Weighted clusters for the spin-1/2 J–Q model on a modulated triangular lattice, J = (0.3, 0.8, 0.3, 1), Q = 0.5

Spins 1/2 sit on an infinite triangular lattice with a periodic pattern of couplings. Its 2D cell has three sites (A1, A2, B), and B(−1,1) is B shifted by (−1,1) cells. Each cell's nine bonds form four symmetry classes:
class 1, J₁ = 0.3: A1–A2 (making dimers)
class 2, J₂ = 0.8: A1–B(−1,1), A2–B(1,0) (making three-site paths)
class 3, J₃ = 0.3: A1–B, A1–B(0,1), A2–B, A2–B(0,1) (making one-dimensional strands)
class 4, J₄ = 1: A1–A2(−1,0), A1–A2(−1,1) (making chains)
H = Σ J Sᵢ·Sⱼ − Q Σ R counts each bond once, with Q = 0.5 and ħ = 1. Each cell has a term R on the rings A1–A2(−1,0)–B(−1,1)–A2(−1,1) and A1–A2(−1,1)–A1(0,1)–B(0,1). On a ring 1–2–3–4, R = Π₁₂Π₃₄ + Π₁₄Π₂₃, with the singlet projector Πᵢⱼ = 1/4 − Sᵢ·Sⱼ. Bound the ground-state energy per site, e.

Bounds are rounded outwards (lower ones down, upper ones up). Unless stated otherwise, gaps and percentages come from the printed numbers.

Let c₁, c₂, c₃, c₄ be the means of ⟨S·S⟩ over each class and r that of ⟨R⟩ over the rings. Then e = 0.1 c₁ + (8/15)c₂ + 0.4 c₃ + (2/3)c₄ − (1/3)r. One bond has S·S = −3/4, 1/4 at total spin 0, 1, with levels −0.225, 0.075 in classes 1 and 3; −0.6, 0.2 in class 2; −0.75, 0.25 in class 4. R lies between 0 and 3/2. Term by term, e ≥ −(5/3) × 0.225 − (2/3) × 0.6 − (4/3) × 0.75 = −1.7750.

Any state bounds e from above. These repeat a unit along the given cell vectors, perhaps with commuting or disjoint gates on top, so that interval arithmetic can evaluate them on the infinite lattice.
optimized unit | repeated by | e ≤
three unentangled spins | (1,0) (0,1) | −0.3258
one 15-site cluster | (2,−1) (1,−3) | −0.5051
one 15-site cluster joined by two 4-site and one 3-site gate | (2,−1) (1,−3) | −0.5244

For Anderson's cluster bound, spread one cell's total couplings, 0.3 for c₁, 1.6 for c₂, 1.2 for c₃, 2 for c₄ and −1 for r, over the matching terms in a cluster, to make an operator W. Averaged over its symmetry copies, ⟨W⟩ = 3e in the ground state, so e ≥ λ/3 for its lowest eigenvalue λ. The weights can be tuned, and other terms added with weights that cancel over equivalent places, since neither changes that average. These are six of 48 clusters tried with tuned weights, each the best trade-off of bound and simplicity in its size range, except V, picked as a weaker contrast:
I, A1 with its six neighbours: A1, A2, B(−1,1), A2(−1,0), A2(−1,1), B, B(0,1)
II, A1 with its six neighbours and two further sites: A1, A2, B(−1,1), A2(−1,0), A2(−1,1), B, B(0,1), A1(0,1), A1(0,−1)
III, A1 with its six neighbours and four further sites: A1, A2, B(−1,1), A2(−1,0), A2(−1,1), B, B(0,1), A1(0,1), A1(0,−1), B(−1,0), B(−1,2)
IV, A1 with its six neighbours and six further sites: A1, A2, B(−1,1), A2(−1,0), A2(−1,1), B, B(0,1), A1(1,0), A1(1,−1), A1(0,1), A1(0,−1), B(−1,0), B(−1,2)
V, B with its six neighbours and six further sites: B, A2(−1,0), A1(1,−1), A1(−1,0), A2(1,−1), A1, A2, A1(0,−1), A2(0,−1), B(1,0), B(−1,0), B(1,−1), B(−1,1)
VI, a class-1 bond with its eight neighbours and six further sites: A1, A2, B, B(0,1), B(1,0), B(−1,1), A1(1,0), A2(−1,0), A1(1,−1), A2(−1,1), A1(0,1), A1(0,−1), A2(0,1), A2(0,−1), B(0,−1), B(0,2)

The table has certified lower bounds on e, with the number of free weights in brackets. The gap is from a row's best bound to the best trial state's energy, relative to 0.4827, that state's depth below the infinite-temperature energy −1/24.
cluster | sites | bonds by class | equal weights | tuned weights | added pair terms | added four-site terms | gap | seconds
I | 7 | 1+3+6+2 | −0.9418 | −0.6460 (3) | none free | none free | 25% | <0.1
II | 9 | 1+3+8+4 | −0.6671 | −0.6167 (6) | −0.6160 (8) | −0.6100 (26) | 18% | 0.3
III | 11 | 1+5+10+4 | −0.7222 | −0.6024 (8) | −0.6014 (14) | −0.5940 (110) | 14% | 11
IV | 13 | 1+7+10+6 | −0.7621 | −0.5984 (10) | −0.5963 (21) | not run | 15% | 2
V | 13 | 4+6+12+4 | −0.8482 | −0.6407 (4) | −0.6391 (6) | not run | 24% | 0.8
VI | 16 | 3+6+16+8 | −0.6415 | −0.6032 (7) | −0.5986 (13) | not run | 15% | 24
On III, tuned weights close 61% of the gap from −0.7222, added pair terms 0.51% and added four-site terms 3.7%. The 11 sites of III beat the 13 of V by 0.0451.

Number the sites of IV from 1 to 13. Each row's terms share its weight evenly.
for | terms | equal weight | mean in a ground state of that W | tuned weight
c₁ | 1–2 | 0.3 | −0.114 | 0.3
c₂ | 1–3 | 8/35 | 0.214 | 0.495
c₂ | 4–6, 5–7 | 16/35 | 0.122 | 0.669
c₂ | 6–9, 7–8 | 16/35 | −0.338 | 0.113
c₂ | 10–13, 11–12 | 16/35 | −0.364 | 0.323
c₃ | 1–6, 1–7 | 0.24 | −0.183 | 0.785
c₃ | 2–6, 2–7 | 0.24 | 0.143 | 0.277
c₃ | 3–4, 3–5 | 0.24 | −0.458 | −0.102
c₃ | 4–12, 5–13 | 0.24 | 0.084 | 0.633
c₃ | 6–11, 7–10 | 0.24 | −0.501 | −0.393
c₄ | 1–4, 1–5 | 2/3 | −0.432 | 1.469
c₄ | 2–8, 2–9 | 2/3 | −0.475 | 0.164
c₄ | 4–11, 5–10 | 2/3 | −0.240 | 0.367
r | 1–4–3–5 | −1/3 | 1.289 | −0.384
r | 1–5–10–7, 11–4–1–6 | −2/3 | 0.931 | −0.616
Equal weights let c₂ be −0.364 on 10–13 but 0.214 on the equivalent 1–3. Tuning gives these two terms the weights 0.16 and 0.50, and both means become −0.037 in a mixture of the tuned W's lowest states. For total Sᶻ = 1/2, 3/2, 5/2, 7/2, 9/2, W's lowest levels are −1.7952, −1.7952, −1.7952, −1.6005, −1.2845, and no other sector goes below the least of them. With these rounded weights, interval Cholesky factorization proves W ≥ −1.7952, so e ≥ −0.5984.

That optimum still tells apart operators that the lattice makes equivalent. Added terms equalize the sets (a), (b) and (c) in turn, each the best of up to four tried, using seven of the eleven further free weights.
set | added terms | mean just before its turn | weight
(a) | S·S on 1–8, 1–9 | 0.055 | −0.118
(a) | S·S on 2–4, 2–5 | 0.087 | 0.106
(a) | S·S on 8–10, 9–11 | 0.110 | 0.012
(b) | S·S on 1–10, 1–11 | 0.137 | 0.025
(b) | S·S on 4–5 | 0.133 | −0.05
(b) | S·S on 8–9 | 0.245 | 0.025
(c) | S·S on 1–12, 1–13 | 0.021 | 0.051
(c) | S·S on 3–10, 3–11 | −0.001 | −0.026
(c) | S·S on 4–7, 5–6 | 0.006 | −0.049
(c) | S·S on 6–8, 7–9 | 0.021 | 0.024
The 15 earlier weights are now 0.3, 0.49, 0.73, 0.065, 0.315, 0.727, 0.288, −0.084, 0.656, −0.387, 1.459, 0.173, 0.368, −0.364, −0.636. With this rounding, W ≥ −1.7906, so e ≥ −0.5969, a gain of 0.0015. With unrounded weights, the three steps bring 51%, 34% and 15% of the gain. The table's −0.5963 comes from a separate certificate, with all 21 free weights tuned to seven decimals.

The best lower bound is the table's entry for III with added four-site terms, whose certificate isn't printed. So −0.5940 ≤ e ≤ −0.5244, which is 0.1986 to 0.2682 below the unentangled state's −0.3258. Diagonalizing 18 sites with periods (2,−2) (1,2) gives an uncertified −0.5526.
uncertified mean | optimum of cluster III | best trial state | difference × coefficient in e
c₁ | −0.0439 | −0.0181 | 0.0026
c₂ | −0.0334 | −0.0351 | −0.0009
c₃ | −0.2039 | −0.1672 | 0.0147
c₄ | −0.3489 | −0.3218 | 0.0181
r | 0.7727 | 0.6676 | 0.0350
The last column adds up to 0.0695, which differs from cluster III's gap of 0.0696 owing to rounding.

Retuning cluster IV, without added terms, at other values of Q gives these bounds, beside some of its uncertified means:
Q | e ≥ | r
−0.1 | −0.3960 | 0.24
0.1 | −0.4352 | 0.37
0.3 | −0.5019 | 0.64
0.7 | −0.7067 | 0.83
0.9 | −0.8197 | 0.86
1.3 | −1.0521 | 0.88
Used as a trial state at another Q, the original ground state has energy e + (−(2/3)r)(Q − 0.5), which can't be below that row's bound. Since e ≤ −0.5244, Q = 1.3 gives r ≤ (−1.0521 + 0.5244)/(−8/15) ≤ 0.990 and Q = 0.1 gives r ≥ (−0.4352 + 0.5244)/(4/15) ≥ 0.334.